Torsional levels of 2-hydroxypyrimidine

Let φ be the N–C–O–H dihedral angle of 2-hydroxypyrimidine (SMILES Oc1ncccn1). In cm⁻¹, on 2π-periodic functions,

H = −F d²/dφ² + V, F = 20.9, V = 1589 − 1570 cos 2φ − 19 cos 4φ.

V was fitted to MP2/def2-TZVP energies along a relaxed scan (rms error 2 cm⁻¹), and F to the inverse reduced moment of inertia; the rounded numbers define H. Let E₀ < E₁ < … be the levels whose states are even in φ and have period π. Bound the ground level E₀ and the spacings above it, and find what they prove about the shape of 2-hydroxypyrimidine. All claims are about this model, not about experiment.

Bounds, including derived ones, the tabulated min U and any figure marked "at least", are rounded outwards (lower ones down, upper ones up). Percentages come from the printed numbers.

Between 0° and 90°, V peaks at 90° (3140.0). The well at 0° has V = 0.00 and V″ = 6584.0, so its harmonic quantum is √(2·20.9·6584.0) = 524.61 and its harmonic ground level 262.31.

For any S(φ), Barta's inequality with exp S gives E₀ ≥ min U, where U = V − 20.9(S″ + S′²). A cosine series S makes U a polynomial in cos 2φ, whose minimum is checked by Sturm's theorem.

S = 3 cos 2φ gives U ≈ 1212.80 − 1319.20 cos 2φ + 357.20 cos 4φ, with the minimum 246.60 at 11°.

S = 3.7923 cos 2φ − 0.1844 cos 4φ gives a U with the minima 255.373 at 0° and 255.400 at 20°.

S = 4.17017 cos 2φ − 0.33571 cos 4φ + 0.02634 cos 6φ gives a U with the minima 256.145 at 8° and 256.148 at 26°.

cosines in S | best min U found | distance to the upper bound 256.267630, relative to the zero-point energy 256 | time
1 | 246.5 | 3.8% | 80 ms
2 | 255.37 | 0.35% | 100 ms
3 | 256.14 | 0.050% | 100 ms
4 | 256.245 | 0.0088% | 200 ms
6 | 256.2661 | 0.00060% | 400 ms
8 | 256.26746 | 6.6×10⁻⁵% | 700 ms

Excited levels need another argument. Keep cos mφ for even m ≤ M. Within the omitted waves H ≥ 20.9m², and only the first 2 of them couple back, so a finite matrix bounds every level from below. That floor passes E₁ only from m ≈ √(1230/20.9) = 7.7. The upper ends are Ritz values, and the results after this table use M = 24.

M | E₀ | E₁ | time
8 | [255.6, 257.0] | [1165, 1260] | 4 ms
12 | [256.2672, 256.2687] | [1230.08, 1230.31] | 4 ms
16 | [256.267629, 256.267630] | [1230.163815, 1230.163914] | 6 ms
20 | [256.267629, 256.267630] | [1230.163836, 1230.163838] | 7 ms
24 | [256.267629, 256.267630] | [1230.163836, 1230.163837] | 7 ms

In this table Barta's bound with 4 cosines is passed at M = 12. The lowest harmonic level, 262.31, is too high by at least 6.0.

With E₁ in [1230.163836, 1230.163837], the spacing E₁ − E₀ is 973.89 to 973.90. The same truncation works in the other sectors, where the bounds are subtracted before rounding. Among sin mφ with even m, the lowest level is 499.95 to 499.96 above E₀. Among cos mφ with odd m, the lowest level is 1.519×10⁻⁷ to 1.533×10⁻⁷ above E₀. Among sin mφ with odd m, the lowest level is 499.95 to 499.96 above E₀. E₀ is about 2883.7 below the lowest peak, at 90°.

Gaps and ratios use the printed bounds unless stated. Intermediate decimals and uncertified values are each rounded from full precision, but the harmonic levels use the printed ones.